From density inequalities to an energy bound: Lr¹¹⁺

The lawrencium ion Lr¹¹⁺ has 92 electrons and a fixed nucleus, with H = Σᵢ(−½∇ᵢ² − 103/rᵢ) + W (continuum, nonrelativistic, atomic units), where W sums 1/rᵢⱼ over 4186 pairs. A state with density ρ has kinetic energy T ≥ K∫ρ^(5/3) with K = 2.235 (Lieb–Thirring, with Frank, Hundertmark, Jex and Nam's constant), and ⟨W⟩ ≥ D(ρ) − C∫ρ^(4/3) with C = 1.68 (Lieb–Oxford), where D is the Hartree energy. Use them to bound Lr¹¹⁺'s lowest energy E.

Bounds are rounded outwards (lower ones down, upper ones up). Gaps and percentages come from the printed numbers.

The Hartree–Fock determinant [Xe] 4f¹⁴ 5d¹⁰ 5f¹² 6s² ³H gives E ≤ −33524. It has T = 33524 against K∫ρ^(5/3) = 24986, and a repulsion 514 below its Hartree energy against the allowance C∫ρ^(4/3) = 1129 (ρ spherically averaged). So Lieb–Thirring gives away 8538, or 25% of T, and Lieb–Oxford 615.

Without W, Lieb–Thirring gives E ≥ −1.471 × 103² × 92^(1/3) ≥ −70451, where the exact shells give −103²(2/2 + 8/8 + 18/18 + 32/32 + 32/50) ≥ −49226. To keep W, use D(ρ) ≥ ∫Vρ − D(σ), which drops D(ρ − σ) ≥ 0. Here σ is a sum of Gaussians of charges q and radii a, with the potential V = Σq erf(r/a)/r. Then E ≥ 92μ − D(σ) + ∫min[Kρ^(5/3) − Cρ^(4/3) − (103/r − V + μ)ρ], minimized over ρ at each point. With (q, a) = (2.1, 0.0088), (12.1, 0.042), (33.6, 0.14), (43.1, 0.41) and μ = −10, E ≥ −50569. That is still 1343 below the bare shells.

Instead, apply Lieb–Thirring only to a share ε of T, just to tame the concave term, and keep the rest exact. As f(ρ) = εKρ^(5/3) − Cρ^(4/3) ≥ −C²ρ/(4εK), that costs about εT + 92C²/(4εK) = 33524ε + 29.0/ε, which suggests ε ≈ 0.029. The full bound is best at ε = 0.029, which leaves 92 electrons in h = −0.4855∇² − 103/r + V − C²/(0.116K), a shift of about 10.9. Then (q, a) = (1.2, 0.0082), (5, 0.032), (14.2, 0.084), (34.4, 0.22), (36.8, 0.63) gives D(σ) ≤ 12568.59 (the unrounded sum of self-energies near 70.1, 312, 958, 2146, 858 and cross terms near 205, 228, 212, 79.1, 891, 873, 329, 2341, 928, 2141) and, per electron, the lower bounds 1s² −4785.95, 2s² −856.88, 2p⁶ −831.39, 3s² −234.32, 3p⁶ −221.78, 3d¹⁰ −198.45, 4s² −73.72, 4p⁶ −67.80, 4d¹⁰ −56.73, 4f¹⁴ −41.33, 5s² −28.88, 5p⁶ −26.45, 5d¹⁰ −22.12, 6s² −17.67, 5f¹² −16.95, so E ≥ −22434.38 − 12568.59 ≥ −35003.

A better line under f is a tangent to its convex envelope g, taken at the local value of σ: f(ρ) ≥ g(σ) + g′(σ)(ρ − σ). For ε = 0.043, g = f above ρ = (C/(2εK))³ = 668, where the determinant has about 24 electrons. Now h = −0.4785∇² − 103/r + V + g′(σ), with (q, a) = (0.16, 0.0043), (1.2, 0.0099), (5.2, 0.034), (13.2, 0.085), (34, 0.21), (38.1, 0.62). The tables give its terms at a few radii (adding V's parts as rounded), and then its filled levels beside the unscreened ones.

r | σ | V | g′(σ)
0.01 | 108000 | 16 + 102 + 168 + 174 + 183 + 69 = 712 | 257
0.03 | 15000 | 5 + 40 + 137 + 168 + 181 + 69 = 600 | 42.2
0.1 | 1520 | 2 + 12 + 52 + 119 + 170 + 69 = 424 | −4.58
0.3 | 108 | 0.5 + 4.0 + 17.3 + 44.0 + 108.4 + 64.3 = 238.5 | −7.34
1 | 2.13 | 0.2 + 1.2 + 5.2 + 13.2 + 34.0 + 37.2 = 91.0 | −7.34
3 | under 0.001 | 0.05 + 0.40 + 1.73 + 4.40 + 11.33 + 12.70 = 30.61 | −7.34

subshell | electrons | −103²/(1.914n²) | determinant's orbital energy | level ≥
1s | 2 | −5543 | −4702 | −4615.84
2s | 2 | −1386 | −847 | −833.97
2p | 6 | −1386 | −822 | −811.71
3s | 2 | −616 | −229 | −227.57
3p | 6 | −616 | −217 | −216.29
3d | 10 | −616 | −193 | −195.01
4s | 2 | −346 | −67.4 | −69.54
4p | 6 | −346 | −61.3 | −63.97
4d | 10 | −346 | −50.0 | −53.40
4f | 14 | −346 | −34.2 | −38.37
5s | 2 | −222 | −20.6 | −25.02
5p | 6 | −222 | −17.9 | −22.69
5d | 10 | −222 | −13.3 | −18.48
6s | 2 | −154 | −7.36 | −13.95
5f | 12 | −222 | −7.48 | −13.33

With D(σ) ≤ 12670.23 (the unrounded sum of self-energies near 2.38, 58.0, 317, 818, 2196, 934 and cross terms near 20.1, 27.4, 28.0, 29.2, 11.1, 199, 209, 219, 83.2, 846, 938, 360, 2235, 907, 2233) and ∫[σg′(σ) − g(σ)] ≤ 417.12, E ≥ −21625.78 − 12670.23 − 417.12 ≥ −34714. Other shares, with σ refitted, give:

ε | constant shift: E ≥ | tangent: E ≥ | gain
0.01 | −36253 | −36243 | 10
0.02 | −35141 | −35051 | 90
0.09 | −36603 | −34992 | 1611
0.2 | −41414 | −36013 | 5401

Evaluating each step in the determinant splits the gap (uncertified):

step | constant, ε = 0.029 | tangent, ε = 0.043
Lieb–Oxford | 615 | 615
Lieb–Thirring on εT | 248 | 367
replacing f by a line | 597 | 193
D(ρ − σ) | 2 | 3
the rest (orbital relaxation, mesh and rounding) | 17 | 12

The pointwise, constant and tangent bounds miss the determinant by 51%, 4.4% and 3.5% of its energy. In the last, Lieb–Oxford causes 52% of the gap. The bound −34714 closes 92% of the bare shells' gap. Onsager's smearing, which needs no share of T, gives the best bound, E ≥ −34024. The pointwise, constant and tangent bounds took 0.4, 1 and 7 seconds, but the constant one started from the σ of Onsager's bound, which took 6.